Sum-rule bounds on the polarizability of MgCl⁺

MgCl⁺ has a bond of 2.12 Å, with z pointing from Mg to Cl. Ĥ is the Coulomb Hamiltonian of 8 electrons (20 more are frozen) in 8 orbitals: 7σ² 8σ² 3π⁴ of Hartree–Fock (RHF) in aug-cc-pVDZ, and the 4 virtual combinations spanning their coupled response to an electric field along z. Its rounded integrals define a finite-basis problem, not the continuum one. Energies are in Eh, with totals counted from E(RHF) = −658.905 Eh. The Fock levels are 7σ −1.225 (88% on Cl), 8σ −0.668 (89% on Cl), 3π −0.621 (95% on Cl), v₁ −0.228 (89% on Mg), v₂ 0.002 and v₃ 0.380. Percentages are uncertified weights of orbitals on atoms and, below, of vectors in excitations i → a of the RHF determinant (only the largest are listed).

ψ is the lowest of 492 ¹A₁ states (in C₂v). An excited state n, at ω above it, has strength s = |⟨n|Z|ψ⟩|², where Z sums the electrons' coordinates. Bound α_zz = 2Σs/ω in atomic units, from the sums m_k = Σsωᵏ, which are expectation values in ψ, and a sharp floor under ω. Bounds are rounded outwards. Widths are taken from the printed bounds; other table entries, intermediate steps and diagnostics use unrounded values.

Z takes ψ into 491 excited ¹A₁ states, as 46% 8σ → v₁, 43% 3π → v₂ and 6.4% 8σ → v₃. The lowest (92% 8σ → v₁) has ω ≥ Δ = 0.221. Both ψ and Δ come from an untimed diagonalization, and are then verified. The sums are m₀ = 6.20855, m₁ = 2.31642, m₂ = 1.04237 and m₃ = 0.589405. Putting every ω at Δ gives Unsöld's α_zz ≤ 2m₀/Δ = 12.417/0.221 ≈ 56.2. The mean is a₁ = m₁/m₀ = 0.37310, so by convexity α_zz ≥ 12.417/0.37310 ≈ 33.2. With the variance b₁² = m₂/m₀ − a₁² ≈ 0.02869, the worst case is a 2×2 matrix with elements a₁, b₁ and a* that has one level at Δ. That needs a* = 0.221 + 0.02869/(0.37310 − 0.221) ≈ 0.4096, so α_zz ≤ 12.417/(0.37310 − 0.02869/0.4096) ≈ 41.0. From m₃ the true element is a₂ ≈ 0.7526, and 12.417/(0.37310 − 0.02869/0.7526) ≈ 37.0 is a lower bound again. In general the sums through m_2k fix k Lanczos steps, and α_zz = 2m₀/(a₁ − b₁²/(a₂ − b₂²/…)). As the derivatives of 1/ω alternate in sign, this is too low when cut off after a_k (Gauss), and too high when closed by the a* that puts a pole at Δ (Radau):
k | a_k | b_k | a* | α_zz ≥ | ≤ | width/middle
1 | 0.3731 | 0.1694 | 0.4096 | 33.2 | 41.0 | 21%
2 | 0.7526 | 0.4522 | 0.8173 | 37.0 | 39.3 | 6.0%
3 | 1.338 | 0.7213 | 1.220 | 38.17 | 38.96 | 2.0%
4 | 1.693 | 0.8104 | 1.610 | 38.64 | 38.89 | 0.64%
5 | 2.102 | 0.9633 | 2.108 | 38.808 | 38.875 | 0.17%
6 | 2.643 | 1.032 | 2.214 | 38.857 | 38.873 | 0.041%
7 | 3.144 | 1.209 | 1.794 | 38.8671 | 38.8716 | 0.012%

The 7 steps take 0.8 ms. At k = 2, Gauss puts the rounded strengths 5.420 at 0.309 and 0.788 at 0.817, and Radau 2.735 at 0.221, 3.365 at 0.468 and 0.109 at 1.254. The uncertified spectrum's main lines are 2.40 at 0.222 (92% 8σ → v₁), 3.28 at 0.413 (94% 3π → v₂) and 0.242 at 0.765 (73% 8σ → v₃). Radau's pole at Δ gives 63% of its bound, and the real level 56% of α_zz. The upper side has 19% of the unrounded slack. The oscillator strengths sum to 2m₁ = 4.63, against 8 active electrons.

For comparison, coupled Hartree–Fock with all electrons and all of aug-cc-pVDZ gives α_zz = 30.8 (uncertified). At a frequency ν < 0.221, 2/ω becomes 1/(ω − ν) + 1/(ω + ν). At k = 7, the ν² coefficient of α_zz lies in [535.2, 536.4], and α_zz(ν) in:
ν | k = 1 | k = 2 | k = 7
0.066 | [34.3, 44.2] | [38.7, 42.1] | [41.395, 41.406]
0.13 | [37.8, 58.0] | [44.7, 53.6] | [51.963, 52.037]
0.2 | [46.6, 183.2] | [62.6, 154.5] | [136.6, 140.9]

Changing Mg–Cl from 2.12 Å, with new orbitals:
Mg–Cl | Δ | m₀ | a₁ | b₁ | α_zz at k = 1 | at k = 7
1.80 Å | 0.266 | 5.362 | 0.4255 | 0.146 | [25.2, 28.9] | [27.6339, 27.6354]
2.50 Å | 0.160 | 7.889 | 0.3031 | 0.223 | [52.0, 77.0] | [74.900, 74.917]
2.90 Å | 0.111 | 9.809 | 0.1844 | 0.197 | [106, 159] | [157.070, 157.136]
3.40 Å | 0.099 | 9.435 | 0.1896 | 0.205 | [99.5, 164.2] | [161.02, 161.23]

So α_zz rises at each step from 1.80 Å to 3.40 Å.